Ranking eight arrangements of two electrons on four charges 1/2 at R = 3 bohr

Two electrons move in the continuum around fixed charges Z = 1/2, 1/2, 1/2 and 1/2. In atomic units Ĥ is the sum of h = −∇²/2 − ΣZ/r for each electron and the Coulomb energies among the electrons and among the centres. With R = 3, the shapes are:
(a) X(1), X(2), X(3) and X(4) lie on a line in that order, with spacing R (D∞h)
(b) X(1), X(2), X(3) and X(4) lie on a line in that order, with spacings R, 2R/3 and R (D∞h)
(c) X(1), X(2), X(3) and X(4) lie on a line in that order, with spacings R, 3R/2 and R (D∞h)
(d) X(1), X(2), X(3) and X(4) lie on a line in that order, with spacings R, 2R and R (D∞h)
(e) X(2), X(3) and X(4) form an equilateral triangle, at a distance R from X(1) at its centre (D3h)
(f) X(1), X(2), X(3) and X(4) go round a square of side R (D4h, in the xy plane, with X(1) at (2.12, 0, 0))
(g) X(1), X(2), X(3) and X(4) form a regular tetrahedron of edge R (Td)
(h) X(1), X(2), X(3) and X(4) go round a rhombus of side R, whose angle at X(1) is 60° (D2h, in the xy plane, with X(1) at (2.60, 0, 0) and X(2) at (0, 1.50, 0))
How are their lowest singlets and triplets ordered?

Bounds are rounded outwards (lower ones down, upper ones up). Widths come from the printed bounds.

Each shape's own Coulomb energy, and certified bounds on its lowest one-electron levels, are:

shape | centres' energy | lower bounds on the levels of h
(a) | 3·(1/4)/3 + 2·(1/4)/6 + (1/4)/9 ≈ 0.361 | 1σg −0.5530, 1σu −0.4489, 2σg −0.3322
(b) | (1/4)/2 + 2·(1/4)/3 + 2·(1/4)/5 + (1/4)/8 ≈ 0.423 | 1σg −0.6243, 1σu −0.4560, 2σg −0.3468
(c) | 2·(1/4)/3 + (1/4)/4.5 + 2·(1/4)/7.5 + (1/4)/10.5 ≈ 0.313 | 1σg −0.4834, 1σu −0.4361, 2σg −0.3141
(d) | 2·(1/4)/3 + (1/4)/6 + 2·(1/4)/9 + (1/4)/12 ≈ 0.285 | 1σg −0.4418, 1σu −0.4219, 2σg −0.2965
(e) | 3·(1/4)/3 + 3·(1/4)/5.196 ≈ 0.394 | 1a₁′ −0.6057, 1e′ −0.4157, 1a₂″ −0.3143
(f) | 4·(1/4)/3 + 2·(1/4)/4.243 ≈ 0.451 | 1a₁g −0.6554, 1eu −0.4482, 1a₂u −0.3370
(g) | 6·(1/4)/3 = 0.5 | 1a₁ −0.7126, 1t₂ −0.4309, 2a₁ −0.2849
(h) | 5·(1/4)/3 + (1/4)/5.196 ≈ 0.465 | 1ag −0.6729, 1b₃u −0.4661, 1b₂u −0.4199

The electrons' repulsion is positive, so filling those levels gives a lower bound, called bare. Bazley's bound restores part of the repulsion, by the Cauchy–Schwarz inequality 1/r₁₂ ≥ (Q r₁₂ Q)⁻¹ on a set Q of orbital pairs. Correlated Gaussians give the upper bound. If that lies below Bazley's bound ρ on the next level of the same symmetry (or a later one, if several are treated together), their residual, weighted by the inverse kinetic energy, gives a third lower bound (Temple and Lehmann). The lowest singlet has no node and so is totally symmetric, while for other spins the lower bounds are taken over every symmetry and Gaussians are tried in the likeliest. The leading configurations' weights are uncertified. Energies below include the centres' own, unrounded. Each enclosure's width is divided by the difference between the table's highest and lowest upper bounds, and braces group overlapping enclosures.

singlet | lowest found | bare | Bazley | best enclosure | width
(a) | ¹Σg⁺ (1σg)² 68% | −0.745 | −0.479 | [−0.47533766, −0.47533589] | 0.0018%
(b) | ¹Σg⁺ (1σg)² 74% | −0.826 | −0.495 | [−0.49010888, −0.49010718] | 0.0017%
(c) | ¹Σg⁺ (1σg)² 58% | −0.655 | −0.463 | [−0.46192977, −0.46192873] | 0.0011%
(d) | ¹Σg⁺ (1σg)² 52% | −0.599 | −0.460 | [−0.458631411, −0.458630526] | 0.00090%
(e) | ¹A₁′ (1a₁′)² 82% | −0.818 | −0.503 | [−0.497696711, −0.497696156] | 0.00057%
(f) | ¹A₁g (1a₁g)² 87% | −0.860 | −0.535 | [−0.52888361, −0.52888241] | 0.0012%
(g) | ¹A₁ (1a₁)² 89% | −0.926 | −0.563 | [−0.55663593, −0.55663306] | 0.0029%
(h) | ¹Ag (1ag)² 86% | −0.882 | −0.541 | [−0.53504061, −0.53503951] | 0.0011%

So (g) < (h) < (f) < (e) < (b) < (a) < (c) < (d), with (g) the lowest of these by at least 0.02159245. Of 28 comparisons with the upper bounds, the bare bounds settle 0, Bazley's 28 and the best 28. Without the centres' energy the order is (g) < (h) < (f) < (b) < (e) < (a) < (c) < (d).

triplet | lowest found | bare | Bazley | best enclosure | width
(a) | ³Σu⁺ 1σg 1σu 91% | −0.641 | −0.456 | [−0.45443232, −0.45443100] | 0.0020%
(b) | ³Σu⁺ 1σg 1σu 92% | −0.658 | −0.445 | [−0.44287584, −0.44287401] | 0.0028%
(c) | ³Σu⁺ 1σg 1σu 92% | −0.607 | −0.459 | [−0.457537037, −0.457536286] | 0.0011%
(d) | ³Σu⁺ 1σg 1σu 95% | −0.579 | −0.459 | [−0.457888755, −0.457888284] | 0.00071%
(e) | ³E′ 1a₁′ 1e′ 93% | −0.628 | −0.410 | [−0.40773249, −0.40772833] | 0.0063%
(f) | ³Eu 1a₁g 1eu 94% | −0.653 | −0.418 | [−0.41563330, −0.41563084] | 0.0037%
(g) | ³T₂ 1a₁ 1t₂ 92% | −0.644 | −0.394 | [−0.3914276, −0.3914076] | 0.030%
(h) | ³B₃u 1ag 1b₃u 94% | −0.675 | −0.439 | [−0.43713318, −0.43713159] | 0.0024%

So (d) < (c) < (a) < (b) < (h) < (f) < (e) < (g), with (d) the lowest of these by at least 0.000351247. Of 28 comparisons with the upper bounds, the bare bounds settle 0, Bazley's 27 and the best 28. Without the centres' energy the order is (h) < (g) < (f) < (b) < (a) < (e) < (c) < (d).